Charge transfer with three strictly correlated electrons on 9 sites of a honeycomb lattice

A finite lattice model has three electrons, at most one per site. Along two unit vectors at 60°, the sites are A (2,0), B (1,1), C (3,1), D (1,2), E (2,2), F (0,3), G (2,3), H (0,4), J (1,4):

   A
  B   C
   D E
  F   G
   H J

The Coulomb pair energy 120/r is rounded to w = 120, 69, 60, 45, 40, 35, 33 at squared distances r² = 1, 3, 4, 7, 9, 12, 13. For 0 ≤ x ≤ 0.6 the mean occupations are ρ = A x, B 0.3, C 0.7 − x, D 0.1 + x, E 0.6 − x, F 0.2, G 0.4, H 0.3, J 0.4. A plan is a mixture of configurations (lists of occupied sites) with these means, and V(x) is the least mean repulsion of any plan.

The pair energies are
    B  C   D   E   F   G   H   J
A 120 69  69  60  45  40  35  33
B     60 120  69  69  45  45  40
C         69 120  45  69  40  45
D            120 120  69  69  60
E                 69 120  60  69
F                     60 120  69
G                         69 120
H                            120

Lower bounds. For a potential u on the sites, let c be the least of repulsion minus summed u over the 84 configurations. Averaging over a plan gives V(x) ≥ c + Σ u_i ρ_i(x), a line of slope u_A + u_D − u_C − u_E. Each u below is optimal at the stated x, and a configuration that attains c is in brackets.
1. At x = 0, u = (0, 16, 72, 49, 109, 16, 67, 20, 34) has c = 162 − 143 = 19 (AEJ) and Σuρ = 175.1 − 132x, so V ≥ 194.1 − 132x.
2. At x = 0.6, u = (0, 29, 5, 62, 34, 29, 19, 14, 3) has c = 178 − 81 = 97 (ADG) and Σuρ = 57.6 + 23x, so V ≥ 154.6 + 23x.
3. Lines 1 and 2 cross at x ≈ 0.25, where u = (0, 19, 29, 52, 66, 19, 51, 14, 18) has c = 178 − 103 = 75 (ADG) and Σuρ = 106.4 − 43x, so V ≥ 181.4 − 43x.
4. Lines 1 and 3 cross at x ≈ 0.14, where u = (0, 19, 65, 52, 102, 19, 60, 23, 27) has c = 155 − 125 = 30 (AEH) and Σuρ = 163.1 − 115x, so V ≥ 193.1 − 115x.
5. Lines 2 and 3 cross at x ≈ 0.41, where u = (0, 29, 12, 62, 41, 29, 26, 14, 10) has c = 178 − 88 = 90 (ADG) and Σuρ = 72.3 + 9x, so V ≥ 162.3 + 9x.
6. Lines 1 and 4 cross at x ≈ 0.06, where u = (0, 16, 65, 49, 102, 16, 60, 20, 27) has c = 155 − 122 = 33 (AEH) and Σuρ = 160.4 − 118x, so V ≥ 193.4 − 118x.
7. Lines 3 and 4 cross at x ≈ 0.16, where u = (0, 19, 38, 52, 75, 19, 60, 23, 27) has c = 155 − 98 = 57 (AEH) and Σuρ = 128 − 61x, so V ≥ 185 − 61x.
8. Lines 3 and 5 cross at x ≈ 0.37, where u = (0, 19, 12, 48, 45, 15, 30, 10, 14) has c = 178 − 78 = 100 (ADG) and Σuρ = 69.5 − 9x, so V ≥ 169.5 − 9x.

Upper bounds. At both ends, and wherever the highest line changes, a plan attains it:
x = 0: 0.3 BEJ + 0.2 CEH + 0.2 CFG + 0.1 CDG + 0.1 CEJ + 0.1 CGH costs 0.3·178 + 0.2·220 + 0.2·174 + 0.1·207 + 0.1·234 + 0.1·178 = 194.1.
Lines 1 and 6, x = 0.7/14 = 0.05: 0.3 BEJ + 0.2 CEH + 0.2 CFG + 0.1 CDG + 0.1 CGH + 0.05 AEJ + 0.05 CDJ costs 0.3·178 + 0.2·220 + 0.2·174 + 0.1·207 + 0.1·178 + 0.05·162 + 0.05·174 = 187.5.
Lines 6 and 4, x = 0.3/3 = 0.1: 0.3 BEJ + 0.2 CFG + 0.1 AEH + 0.1 CDG + 0.1 CDJ + 0.1 CEH + 0.1 CGH costs 0.3·178 + 0.2·174 + 0.1·155 + 0.1·207 + 0.1·174 + 0.1·220 + 0.1·178 = 181.6.
Lines 4 and 7, x = 8.1/54 = 0.15: 0.25 BEJ + 0.2 CFG + 0.15 AEH + 0.15 CDJ + 0.1 CDG + 0.1 CGH + 0.05 BEH costs 0.25·178 + 0.2·174 + 0.15·155 + 0.15·174 + 0.1·207 + 0.1·178 + 0.05·174 = 175.85.
Lines 7 and 3, x = 3.6/18 = 0.2: 0.2 AEH + 0.2 BEJ + 0.2 CDJ + 0.2 CFG + 0.1 BGH + 0.1 CDG costs 0.2·155 + 0.2·178 + 0.2·174 + 0.2·174 + 0.1·159 + 0.1·207 = 172.8.
Lines 3 and 8, x = 11.9/34 = 0.35: 0.35 CDJ + 0.2 AFG + 0.15 BEH + 0.1 ADG + 0.1 BGH + 0.05 AEH + 0.05 BEJ costs 0.35·174 + 0.2·145 + 0.15·174 + 0.1·178 + 0.1·159 + 0.05·155 + 0.05·178 = 166.35.
Lines 8 and 5, x = 7.2/18 = 0.4: 0.3 CDJ + 0.2 AFG + 0.2 BEH + 0.1 ADG + 0.1 ADJ + 0.1 BGH costs 0.3·174 + 0.2·145 + 0.2·174 + 0.1·178 + 0.1·162 + 0.1·159 = 165.9.
Lines 5 and 2, x = 7.7/14 = 0.55: 0.4 ADJ + 0.15 BFG + 0.15 CDH + 0.1 ADG + 0.1 BGH + 0.05 AFG + 0.05 BEH costs 0.4·162 + 0.15·174 + 0.15·178 + 0.1·178 + 0.1·159 + 0.05·145 + 0.05·174 = 167.25.
x = 0.6: 0.4 ADJ + 0.2 BFG + 0.1 ADG + 0.1 ADH + 0.1 BGH + 0.1 CDH costs 0.4·162 + 0.2·174 + 0.1·178 + 0.1·173 + 0.1·159 + 0.1·178 = 168.4.
Mixing neighbouring plans attains it in between, so V is exact throughout. Its greatest sag below its end-to-end chord is 12.76, and relative to that the largest gap was 78% with 2 lines, 16% with 3 or 4, 5.3% with 5 or 6 and 4.6% with 7.

At a kink two potentials are optimal, so their difference stops a combination of counts n from fluctuating:
x | slope | in every optimal plan
0.05 | −132 → −118 | n(CEGJ) = 2
0.1 | −118 → −115 | n(BDFH) = 1
0.15 | −115 → −61 | n(CE) = 1
0.2 | −61 → −43 | n(ABDF) = 1
0.35 | −43 → −9 | 4n(AB) − 13n(C) − 17n(EG) = −13, and also n(CEG) = 1
0.4 | −9 → 9 | 9n(DF) + 7n(B) + 4n(H) + 2n(AC) = 11, and also n(BDF) = 1
0.55 | 9 → 23 | n(CEGJ) = 1
For any bias b between −115 and −61, V(x) − bx is least at x = 0.15.